Replacing the long-range repulsion in a C₉H₉ radical with one hexagon by a short-range lower bound

The molecule is C₉H₉, with the SMILES [CH2]C1=CC=CC(=C)C1=C. Its nine carbons, numbered in that order, have one π orbital each, and the nine bonds are 1–2–…–7, 8–9, 2–8 and 6–8. The Hamiltonian is H = −t Σ hᵢⱼ + U Σ nᵢ↑nᵢ↓ + Σ Vᵢⱼ(nᵢ − 1)(nⱼ − 1), where hᵢⱼ = Σσ (c†ᵢσ cⱼσ + h.c.) hops along a bond. Here t = 2.4 eV and U = 11.13 eV. The geometry is idealized as flat, with bonds of 1.4 Å, regular rings and radial bonds from the rings. The last sum has each pair of atoms once. At r Å apart, Vᵢⱼ is the Mataga–Nishimoto form U/(1 + Ur/14.4) rounded to 0.01 eV, which at the shortest distances gives 5.35 eV at 1.40 Å, 3.87 eV at 2.425 Å and 3.52 eV at 2.80 Å.

E₀ is the lowest energy of this finite Pariser–Parr–Pople model with nine π electrons. How much of the repulsion can a short-range model keep, while staying below it as an operator?

Bounds are rounded outwards (lower ones down, upper ones up), and the uniform repulsion W is rounded down. Errors come from the printed numbers.

Up to one-body terms the repulsion is ½Σᵢⱼ Vᵢⱼnᵢnⱼ, with Vᵢᵢ = U. Its rows for inequivalent atoms are:
atom 1: 11.13, 5.35, 3.87, 2.88, 2.62, 2.88, 2.34, 3.87, 3.52
atom 2: 5.35, 11.13, 5.35, 3.87, 3.52, 3.87, 2.88, 5.35, 3.87
atom 3: 3.87, 5.35, 11.13, 5.35, 3.87, 3.52, 2.62, 3.87, 2.88
atom 4: 2.88, 3.87, 5.35, 11.13, 5.35, 3.87, 2.88, 3.52, 2.62
atom 8: 3.87, 5.35, 3.87, 3.52, 3.87, 5.35, 3.87, 11.13, 5.35
atom 9: 3.52, 3.87, 2.88, 2.62, 2.88, 3.87, 3.52, 5.35, 11.13

Put xᵢ = nᵢ − 1, so that Σxᵢ = 0; all eigenvalues below are on such neutral vectors. If V − W is positive semidefinite on them, dropping ½x·(V − W)x can only lower the energy. This is Onsager's argument, and it leaves the repulsion W and a one-body potential. The simpler model's ground state, tried in the full H, also gives an upper bound. A uniform on-site W can be as large as V's least eigenvalue, 4.498 eV, whose charge pattern is (0.13, −0.46, 0.29, −0.27, 0.29, −0.46, 0.13, 0.53, −0.19). With W = 4.49 eV, the dropped term's mean in H's numerical ground state is spread over V's eigenvectors as follows.

eigenvalue v | ⟨x²⟩ along it | ½(v − 4.49)⟨x²⟩
4.498 | 0.5512 | 0.002
5.060 | 0.4684 | 0.133
5.122 | 0.4781 | 0.151
6.594 | 0.3801 | 0.400
6.618 | 0.2744 | 0.292
7.462 | 0.1606 | 0.239
11.016 | 0.1024 | 0.334
11.632 | 0.0888 | 0.317

A small semidefinite program then chooses, for each of three ranges, a W that is positive semidefinite on neutral vectors and makes that mean nearly least, and V − W ⪰ 0 is checked exactly after rounding. The table has one entry of each symmetry class where some W isn't 0.

atom or pair | V | W on-site | W up to one bond | W up to two bonds
1 | 11.13 | 7.15 | 6.88 | 8.78
2 | 11.13 | 3.50 | 5.80 | 7.53
3 | 11.13 | 5.73 | 6.43 | 7.45
4 | 11.13 | 3.78 | 7.53 | 5.81
8 | 11.13 | 4.57 | 6.65 | 6.34
9 | 11.13 | 5.01 | 6.97 | 5.32
1–2 | 5.35 | 0 | 0.81 | 2.47
2–3 | 5.35 | 0 | 0.74 | 1.83
2–8 | 5.35 | 0 | 1.00 | 1.47
3–4 | 5.35 | 0 | 1.47 | 0.98
8–9 | 5.35 | 0 | 1.24 | 0.29
1–3 | 3.87 | 0 | 0 | 1.25
1–8 | 3.87 | 0 | 0 | 0.38
2–4 | 3.87 | 0 | 0 | −0.11
2–6 | 3.87 | 0 | 0 | 0.28
2–9 | 3.87 | 0 | 0 | 0.24
3–5 | 3.87 | 0 | 0 | 0.20
3–8 | 3.87 | 0 | 0 | 0.42

Each interacting model's energy is certified by Barta's inequality in Lieb's cone of spin-reflection-positive states, in about 0.04 s. The best determinant found gives −14.233 eV, which is 1.559 eV above the last row's upper bound. Errors are measured from that bound, as shares of this correlation energy.

W | largest eigenvalue of V − W | dropped term's mean in H's state | Σ⟨nᵢ↑nᵢ↓⟩ in the simpler model | E₀ ≥ | E₀ ≤ | lower bound's error
none (Hartree) | 11.63 | 7.490 | 2.19 | −26.140 | −12.602 | 664%
uniform on-site | 7.14 | 1.868 | 1.48 | −17.917 | −15.486 | 136%
on-site | 6.40 | 1.362 | 1.39 | −17.326 | −15.589 | 98%
up to one bond | 4.18 | 0.477 | 1.31 | −16.295 | −15.763 | 32%
up to two bonds | 4.30 | 0.255 | 1.28 | −16.063 | −15.774 | 17%
all of V | 0.00 | 0.000 | 1.25 | −15.793 | −15.792 | –

Cutting V off in the fluctuations x, while keeping the one-body potential, isn't safe. Taking U alone or U and the bonds' Vᵢⱼ as W leaves least eigenvalues of −6.63 and −7.71 eV in V − W, and gives energies of about −10.833 and −15.859 eV, the first of which is above E₀.